Which occupied and virtual blocks of T1 and T2 matter: 8 electrons in 6 orbitals of dichlorocarbene

Dichlorocarbene (CCl₂, SMILES Cl[C]Cl, with its heavy atoms numbered from the left). Bond lengths in Å: Cl1–C 1.67. We keep 8 electrons in 6 localized RHF/6-31G orbitals, and freeze the other 32. Filled in the mean field: 1 = σ(Cl1–C), 2 = sp(C), 3 = p(Cl1), 4 = p(Cl3). Empty: 5 = p(C), 6 = σ*(Cl1–C).

H = Σ h_pq E_pq + ½ Σ (pq|rs)(E_pq E_rs − δ_qr E_ps), where E_pq = a_p†a_q + b_p†b_q, and a and b annihilate up and down electrons. Our bounds are for this finite model, defined by these rounded integrals, with h_pq = h_qp, (pq|rs) = (qp|rs) = (rs|pq) and all others zero. Repulsion integrals under 6 were replaced by their mean field. All energies are in millihartree.
h11 = −3723, h22 = −3102, h33 = −2826, h44 = −2466, h55 = −2930, h66 = −2827, h12 = −187, h16 = 195, h26 = 97, h34 = −102, h35 = −138, h45 = −247
(11|11) = 641, (11|22) = 407, (11|33) = 447, (11|44) = 249, (11|55) = 440, (11|66) = 550, (22|22) = 680, (22|33) = 272, (22|44) = 272, (22|55) = 524, (22|66) = 449, (33|33) = 496, (33|44) = 197, (33|55) = 314, (33|66) = 402, (44|44) = 496, (44|55) = 314, (44|66) = 257, (55|55) = 539, (55|66) = 458, (66|66) = 531
(12|12) = 18, (13|13) = 37, (15|15) = 21, (16|16) = 136, (23|23) = 6, (24|24) = 6, (25|25) = 78, (26|26) = 43, (35|35) = 47, (36|36) = 18, (45|45) = 47, (56|56) = 28
(11|12) = 25, (11|16) = −14, (11|26) = −50, (11|34) = 11, (11|35) = 6, (11|45) = 59, (22|12) = 8, (22|16) = −124, (22|26) = 30, (22|34) = 23, (22|35) = 79, (22|45) = 79, (33|16) = 73, (33|26) = −35, (33|35) = −62, (33|45) = 35, (44|16) = −43, (44|26) = 13, (44|35) = 35, (44|45) = −62, (55|12) = 19, (55|16) = −109, (55|34) = 21, (55|35) = 71, (55|45) = 71, (66|12) = 18, (66|16) = −51, (66|26) = −28, (66|34) = 12, (66|35) = 18, (66|45) = 62
(12|16) = −17, (12|26) = −23, (12|35) = 7, (13|15) = 9, (13|25) = 17, (13|36) = 17, (13|56) = −19, (14|15) = 6, (14|25) = 6, (14|56) = −6, (15|23) = 7, (15|25) = 22, (15|36) = −9, (15|56) = −21, (16|26) = −8, (16|34) = −13, (16|35) = −61, (16|45) = −22, (23|24) = 6, (23|25) = 21, (24|25) = 21, (25|56) = −20, (26|35) = 7, (34|35) = 10, (34|45) = 10, (35|45) = 13, (46|56) = 7

We want the energy E of the lowest singlet to within 0.1, using only some blocks of the three-index conditions. A block takes each factor from one class of the mean field's orbitals: occupied (o), {1,2,3,4}; virtual (v), {5,6}. The variational 2-RDM (two-electron reduced density matrix) lower bound, or bootstrap, is a semidefinite program. Its unknowns are the one- and two-body moments (expectation values), and it minimizes ⟨H⟩ under conditions that the true state meets. The moments that it finds, the minimizer, need not be those of any state. They can be taken real, and averaged over spin rotations and the changes of orbitals' signs that leave H unchanged. We start with the sum rules ⟨N⟩ = 8, ⟨E_pq N⟩ = 8⟨E_pq⟩ and ⟨S²⟩ = 0, and with ⟨O†O⟩ ≥ 0 for every O that removes two electrons (the P condition), adds two (Q) or moves one (G). At each step we try further conditions, shortlist them, and from that list keep the cheapest that meets the target, or else the cheapest that gains at least three quarters as much as the best. A new block can be a matrix of its own, or share one with other blocks, which adds the entries between them. If it joins the last matrix that we kept, we count only the rise in cost.

For orbital 1, say, α1 = a1†a1, β1 = b1†b1, α1′ = 1 − α1, n1 = E11, m1 = 2 − n1, S1 is its spin, and z1 and d1 project on zero and double occupation. A configuration lists the number of electrons in each orbital. The upper bound comes from a trial state, here the lowest singlet eigenvector, at −14719.167. Its main configurations, with their weights rounded down, are 222200 95.3%, 202220 1.9%, 121211 0.76%, 022202 0.54%, 221210 0.36%, 220220 0.24%. Numbers are computed in floating point unless they are called proved. Proved bounds are rounded outwards. Unproved energies and gains can be off by 1 in their last digit, as we round them so that they add up. Working uses the printed numbers, an expectation value given without working uses the unrounded moments, and a 0 may be a small number rounded.

Step 1. P, Q and G give −14721.114, which leaves a gap of 1.947. We show a few of the moments, rounded, in units of 10⁻⁴. We mostly pick ones that differ a lot from the trial state's, or that a test below depends on.
moment | meaning | trial state | minimizer
n5 | electrons in p(C) | 627 | 693
m1m2 | holes in σ(Cl1–C) times holes in sp(C) | 13 | 78
m1n6 | holes in σ(Cl1–C) times electrons in σ*(Cl1–C) | 326 | 390
n5n6 | electrons in p(C) times electrons in σ*(Cl1–C) | 116 | 216
E21² | a pair from σ(Cl1–C) to sp(C) | 84 | 123
E61² | a pair from σ(Cl1–C) to σ*(Cl1–C) | −1472 | −1606
E62² | a pair from sp(C) to σ*(Cl1–C) | −723 | −953
Against the trial state, the minimizer changes the terms of H that move no electrons by +3.63. Among the others, it saves most on moving a pair from σ(Cl1–C) to σ*(Cl1–C) (−1.82), then a pair from sp(C) to σ*(Cl1–C) (−0.99), then an electron from sp(C) to σ*(Cl1–C) (−0.59).
With K = n5 + n6 electrons excited, ⟨K(K − 1)⟩/⟨K⟩ would be 1 for double excitations alone. It is 0.99 in the trial state and 1.22 in the minimizer, whose excitations come in larger bunches.

To find the numbered tests, we scan thousands of simple three-index inequalities at the minimizer, and pick a few that it breaks, favouring short ones with a large estimated gain.

Erdahl's T1 condition is ⟨O†O + OO†⟩ ≥ 0 for any sum O of products of three annihilators. The three-body terms cancel.
(1) This tests the amplitude for moving a pair from σ(Cl1–C) to sp(C) with the T1 operators u = a1b1a6, v = a1a2b6 and w = a2b2a6, writing (u,v) for ⟨u†v + vu†⟩.
(u,u) = ⟨α1β1α6 + α1′β1′α6′⟩ = ⟨½ n6 + z1 − ½ m1n6⟩ = ½(290) + 70 − ½(390) = 20
(v,v) = ⟨α1α2β6 + α1′α2′β6′⟩ = ⟨½ n6 + ¼ m1m2 − ¼ m1n6 − ¼ m2n6 + ⅓ S1·S2 − ⅓ S1·S6 − ⅓ S2·S6⟩ = ½(290) + ¼(78) − ¼(390) − ¼(163) + ⅓(−3) − ⅓(−56) − ⅓(−19) ≈ 50
(w,w) = ⟨α2β2α6 + α2′β2′α6′⟩ = ⟨½ n6 + z2 − ½ m2n6⟩ = ½(290) + 219 − ½(163) = 282.5
(u,v) = ⟨−a2†b6†b1a6⟩ = ⟨−⅙ E21n6 − ⅓ E61E26⟩ = −⅙(96) − ⅓(−115) ≈ 22.3
(u,w) = ⟨a2†b2†b1a1⟩ = ⟨½ E21²⟩ = ½(123) = 61.5
(v,w) = ⟨a6†b2†b6a1⟩ = ⟨⅙ E21n6 + ⅓ E61E26⟩ = ⅙(96) + ⅓(−115) ≈ −22.3
For O = 4u − 2v − w, (O,O) = 16(20) + 4(50) + 282.5 − 16(22.3) − 8(61.5) + 4(−22.3) = −135.5, which is impossible. The trial state gives 262.

T2 is like T1, but for products of a creator followed by two annihilators.
(2) This tests the amplitude for moving a pair from sp(C) to σ*(Cl1–C) with the T2 operators u = b2†a1a6, v = b2†a2a6 and w = b6†a1a2.
(u,u) = ⟨α1β2′α6 + α1′β2α6′⟩ = ⟨½ m1 − ¼ m1m2 − ¼ m1n6 + ¼ m2n6 + ⅓ S1·S2 + ⅓ S1·S6 + ⅓ S2·S6⟩ = ½(235) − ¼(78) − ¼(390) + ¼(163) + ⅓(−3) + ⅓(−56) + ⅓(−19) = 15.25
(v,v) = ⟨α2β2′α6 + α2′β2α6′⟩ = ⟨½ m2 − z2 + ⅔ S2·S6⟩ = ½(487) − 219 + ⅔(−19) ≈ 11.8
(w,w) = ⟨α1α2β6′ + α1′α2′β6⟩ = ⟨1 − ½ m1 − ½ m2 − ½ n6 + ¼ m1m2 + ¼ m1n6 + ¼ m2n6 + ⅓ S1·S2 + ⅓ S1·S6 + ⅓ S2·S6⟩ = 10000 − ½(235) − ½(487) − ½(290) + ¼(78) + ¼(390) + ¼(163) + ⅓(−3) + ⅓(−56) + ⅓(−19) ≈ 9626
(u,v) = ⟨−a2†a1 + a2†a1β2′ + a2†a1α6⟩ = ⟨−½ E21 + ½ m2E21 + ⅙ E21n6 − ⅙ E61E26⟩ = −½(95) + ½(10) + ⅙(96) − ⅙(−115) ≈ −7.3
(u,w) = ⟨−a6†b6†b2a2⟩ = ⟨−½ E62²⟩ = −½(−953) = 476.5
(v,w) = ⟨a6†b6†b2a1⟩ = ⟨½ E61E62⟩ = ½(221) = 110.5
For O = 17u + 9v − w, (O,O) = 289(15.25) + 81(11.8) + 9626 + 306(−7.3) − 34(476.5) − 18(110.5) ≈ −5435, which is impossible. The trial state gives 994.

A condition's cost is its number of Lagrange multipliers: one for an equation or inequality, and r(r + 1)/2 for each spin block with r rows, which makes 2034 for P, Q and G. Its least eigenvalue is that of its matrix at the current minimizer, in the moments' units, with a row for each distinct product of operators. Its gain is the rise in the bound when we add it and solve again.
condition | cost | least eigenvalue | gain
T1 on ooo | 220 | 9559 | 0.000
T1 on oov | 606 | −9.1 | 0.054
T1 on ovv | 146 | 2.5 | 0.000
T1 on vvv | 3 | 9550 | 0.000
T2 on o†oo | 2380 | −0.43 | 0.001
T2 on o†ov | 2608 | −16 | 0.260
T2 on o†vv | 146 | 9526 | 0.000
T2 on v†oo | 606 | 9524 | 0.000
T2 on v†ov | 664 | −8.8 | 0.186
T2 on v†vv | 39 | 35 | 0.000
We keep T2 on o†ov, and the gap falls to 1.687.

Step 2.
moment | meaning | trial state | minimizer
d6 | σ*(Cl1–C) doubly occupied | 79 | 96
n5 | electrons in p(C) | 627 | 696
m2n5 | holes in sp(C) times electrons in p(C) | 810 | 910
n5n6 | electrons in p(C) times electrons in σ*(Cl1–C) | 116 | 201
E61² | a pair from σ(Cl1–C) to σ*(Cl1–C) | −1472 | −1557
⟨K(K − 1)⟩/⟨K⟩ is 1.18, against 0.99 in the trial state.

(3) This tests the amplitude for moving an electron from σ(Cl1–C) to sp(C) with the T2 operators u = b6†a1a6, v = b6†a2a6 and w = b3†a1a3.
(u,u) = ⟨α1α6β6′ + α1′α6′β6⟩ = ⟨½ n6 − d6 + ⅔ S1·S6⟩ = ½(288) − 96 + ⅔(−60) = 8
(v,v) = ⟨α2α6β6′ + α2′α6′β6⟩ = ⟨½ n6 − d6 + ⅔ S2·S6⟩ = ½(288) − 96 + ⅔(−24) = 32
(w,w) = ⟨α1α3β3′ + α1′α3′β3⟩ = ⟨½ m3 − z3 + ⅔ S1·S3⟩ = ½(222) − 38 + ⅔(−24) = 57
(u,v) = ⟨a2†a1α6 − a2†a1β6⟩ = ⟨−⅙ E21n6 − ⅓ E61E26⟩ = −⅙(107) − ⅓(−123) ≈ 23.2
(u,w) = ⟨−a3†b6†b3a6⟩ = ⟨⅔ S3·S6⟩ = ⅔(19) ≈ 12.7
(v,w) = 0
For O = 5u − 3v − w, (O,O) = 25(8) + 9(32) + 57 − 30(23.2) − 10(12.7) + 6(0) = −278, which is impossible. The trial state gives 140.

(4) This tests the amplitude for moving two electrons from σ(Cl1–C) and p(Cl1) to p(C) and σ*(Cl1–C) with the T1 operators u = a2b5a6, v = a1a2b5 and w = a1a2b3.
(u,u) = ⟨α2β5α6 + α2′β5′α6′⟩ = ⟨½ m2 − ¼ m2n5 − ¼ m2n6 + ¼ n5n6 − ⅓ S2·S5 + ⅓ S2·S6 − ⅓ S5·S6⟩ = 23
(v,v) = ⟨α1α2β5 + α1′α2′β5′⟩ = ⟨½ n5 + ¼ m1m2 − ¼ m1n5 − ¼ m2n5 + ⅓ S1·S2 − ⅓ S1·S5 − ⅓ S2·S5⟩ = 99
(w,w) = ⟨α1α2β3 + α1′α2′β3′⟩ = ⟨1 − ½ m1 − ½ m2 − ½ m3 + ¼ m1m2 + ¼ m1m3 + ¼ m2m3 + ⅓ S1·S2 − ⅓ S1·S3 − ⅓ S2·S3⟩ = 9598
(u,v) = ⟨−a6†a1α2′ + a6†a1β5⟩ = ⟨−⅙ E61m2 + ⅓ E61n5 − ⅙ E62E21 + ⅙ E51E65⟩ = 41
(u,w) = ⟨a6†b5†b3a1⟩ = ⟨⅙ E51E63 + ⅓ E61E53⟩ = 500
(v,w) = ⟨b5†b3 − b5†b3α1′ − b5†b3α2′⟩ = ⟨½ E53 − ⅓ E53m1 − ⅓ E53m2 + ⅙ E51E13 + ⅙ E52E23⟩ = 424
For O = 20u − 4v − w, (O,O) = 400(23) + 16(99) + 9598 − 160(41) − 40(500) + 8(424) = −2786, which is impossible. The trial state gives 1780.

From here on we list a block on its own only if its least eigenvalue is negative, and among the six lowest for single blocks. We try only a few shared matrices: up to five that add a block to the last matrix that we kept and, from step 3, up to two that pair new blocks of the other type, T1 or T2. Where there are more to choose from, we compare their least eigenvalues, and favour low ones. We solve with 14 conditions, and list 7.
condition | cost | least eigenvalue | gain
T1 on oov | 606 | −4.6 | 0.024
T2 on v†ov | 664 | −8.0 | 0.125
T2 on o†ov and o†oo in one matrix | 7244 | −8.4 | 0.469
T2 on o†ov and o†vv in one matrix | 1298 | −4.6 | 0.148
T2 on o†ov and v†oo in one matrix | 3038 | −16 | 0.648
T2 on o†ov and v†ov in one matrix | 3224 | −12 | 0.519
T2 on o†ov and v†vv in one matrix | 615 | −7.4 | 0.106
We keep T2 on o†ov and v†oo in one matrix, and the gap falls to 1.039.

Step 3.
moment | meaning | trial state | minimizer
n5 | electrons in p(C) | 627 | 669
z2 | sp(C) empty | 212 | 219
m3n5 | holes in p(Cl1) times electrons in p(C) | 246 | 300
E61² | a pair from σ(Cl1–C) to σ*(Cl1–C) | −1472 | −1528
E62m2 | an electron from sp(C) to σ*(Cl1–C), times holes in sp(C) | 16 | 27

(5) This tests the amplitude for moving an electron from sp(C) to σ*(Cl1–C) with the T2 operators u = b2†a1a2, v = b2†a1a6 and w = b1†a1a2.
(u,u) = ⟨α1α2β2′ + α1′α2′β2⟩ = ⟨½ m2 − z2 + ⅔ S1·S2⟩ = ½(472) − 219 + ⅔(−3) = 15
(v,v) = ⟨α1β2′α6 + α1′β2α6′⟩ = ⟨½ m1 − ¼ m1m2 − ¼ m1n6 + ¼ m2n6 + ⅓ S1·S2 + ⅓ S1·S6 + ⅓ S2·S6⟩ = ½(222) − ¼(27) − ¼(350) + ¼(129) + ⅓(−3) + ⅓(−64) + ⅓(−17) = 21
(w,w) = ⟨α1β1′α2 + α1′β1α2′⟩ = ⟨½ m1 − z1 + ⅔ S1·S2⟩ = ½(222) − 62 + ⅔(−3) = 47
(u,v) = ⟨−a6†a2α1′ + a6†a2β2′⟩ = ⟨½ E62m2 − ⅙ E62m1 − ⅙ E61E12⟩ = ½(27) − ⅙(−14) − ⅙(−8) ≈ 17.2
(u,w) = ⟨−b2†b1 + b2†b1α1′ + b2†b1α2′⟩ = ⟨−½ E21 + ½ m2E21 + ½ E21m1⟩ = −½(89) + ½(20) + ½(28) = −20.5
(v,w) = ⟨−a6†b1†b2a2⟩ = ⟨−½ E12E62⟩ = −½(19) = −9.5
For O = 3u − 2v + w, (O,O) = 9(15) + 4(21) + 47 − 12(17.2) + 6(−20.5) − 4(−9.5) = −25.4, which is impossible. The trial state gives 19.6.

We solve with 14 conditions, and list 7.
condition | cost | least eigenvalue | gain
T2 on v†ov | 664 | −2.0 | 0.004
T2 on o†ov, v†oo and o†oo in one matrix | 9580 | −9.0 | 0.471
T2 on o†ov, v†oo and o†vv in one matrix | 1858 | −5.2 | 0.115
T2 on o†ov, v†oo and v†ov in one matrix | 4440 | −9.4 | 0.448
T2 on o†ov, v†oo and v†vv in one matrix | 895 | −5.2 | 0.051
T1 on oov and ovv in one matrix | 1312 | −3.7 | 0.030
T1 on ooo and ovv in one matrix | 702 | −2.6 | 0.002
The last addition has cut the gain of T2 on v†ov from 0.125 to 0.004. We keep T2 on o†ov, v†oo and v†ov in one matrix, and the gap falls to 0.591.

Step 4.
moment | meaning | trial state | minimizer
m3 | holes in p(Cl1) | 191 | 206
n5 | electrons in p(C) | 627 | 649
n6 | electrons in σ*(Cl1–C) | 264 | 278
E61² | a pair from σ(Cl1–C) to σ*(Cl1–C) | −1472 | −1505
E61E53 | electrons from σ(Cl1–C) to σ*(Cl1–C) and from p(Cl1) to p(C) | 1663 | 1700
Against the trial state, the minimizer changes the terms of H that move no electrons by +1.84. Among the others, it saves most on moving a pair from σ(Cl1–C) to σ*(Cl1–C) (−0.45), then two electrons from σ(Cl1–C) and p(Cl1) to p(C) and σ*(Cl1–C) (−0.41), then an electron from σ(Cl1–C) to σ*(Cl1–C) (−0.29).

We solve with 12 conditions, and list 5.
condition | cost | least eigenvalue | gain
T2 on o†ov, v†oo, v†ov and o†oo in one matrix | 12012 | −4.9 | 0.227
T2 on o†ov, v†oo, v†ov and o†vv in one matrix | 2434 | −2.4 | 0.100
T2 on o†ov, v†oo, v†ov and v†vv in one matrix | 1183 | −0.97 | 0.039
T1 on oov and ovv in one matrix | 1312 | −0.21 | 0.000
T1 on ooo and ovv in one matrix | 702 | 0.27 | 0.000
We keep T2 on o†ov, v†oo, v†ov and o†oo in one matrix, and the gap falls to 0.364.

Step 5.
moment | meaning | trial state | minimizer
m3 | holes in p(Cl1) | 191 | 199
n5 | electrons in p(C) | 627 | 638
n6 | electrons in σ*(Cl1–C) | 264 | 274
E61² | a pair from σ(Cl1–C) to σ*(Cl1–C) | −1472 | −1496
E61E53 | electrons from σ(Cl1–C) to σ*(Cl1–C) and from p(Cl1) to p(C) | 1663 | 1703

We solve with 10 conditions, and list 4.
condition | cost | least eigenvalue | gain
T2 on o†ov, v†oo, v†ov, o†oo and o†vv in one matrix | 3554 | −2.4 | 0.210
T2 on o†ov, v†oo, v†ov, o†oo and v†vv in one matrix | 1743 | −2.0 | 0.209
T1 on ooo and ovv in one matrix | 702 | 0.34 | 0.000
T1 on oov and ovv in one matrix | 1312 | 1.2 | 0.000
We keep T2 on o†ov, v†oo, v†ov, o†oo and v†vv in one matrix, and the gap falls to 0.155.

Step 6. The unit is now 10⁻⁵.
moment | meaning | trial state | minimizer
m2 | holes in sp(C) | 4502 | 4559
n5 | electrons in p(C) | 6271 | 6348
m2n6 | holes in sp(C) times electrons in σ*(Cl1–C) | 957 | 1032
E61² | a pair from σ(Cl1–C) to σ*(Cl1–C) | −14718 | −14780
E61E53 | electrons from σ(Cl1–C) to σ*(Cl1–C) and from p(Cl1) to p(C) | 16631 | 16760

We solve with 8 conditions, and list 3.
condition | cost | least eigenvalue | gain
T2 on o†ov, v†oo, v†ov, o†oo, v†vv and o†vv in one matrix | 3690 | −9.1 | 0.102
T1 on ooo and ovv in one matrix | 702 | 5.2 | 0.000
T1 on oov and ovv in one matrix | 1312 | 6.3 | 0.000
We keep T2 on o†ov, v†oo, v†ov, o†oo, v†vv and o†vv in one matrix, and the gap falls to 0.053.

T2′ extends T2 by letting each of its two squares add its own single annihilators, on any of the same orbitals, to O.
These six additions cost 27531, and meet the target. For comparison, P, Q and G would leave 1.163 with all of T1 at a cost of 2695, or 0.053 with all of T2′ at a cost of 30201.

For the conditions that we kept, the Lagrange multipliers write H as a constant plus terms with nonnegative expectation values (a sum-of-squares certificate, too long to print). Rounding them and the trial state, checking in exact arithmetic and rounding the result outwards proves −14719.221 ≤ E ≤ −14719.167.
Evaluating the certificate in the trial state shows where the remaining gap is, rounded so as to add up: 0.002 in Q and 0.051 in T2 on o†ov, v†oo, v†ov, o†oo, v†vv and o†vv in one matrix. The other conditions have under 0.001 each.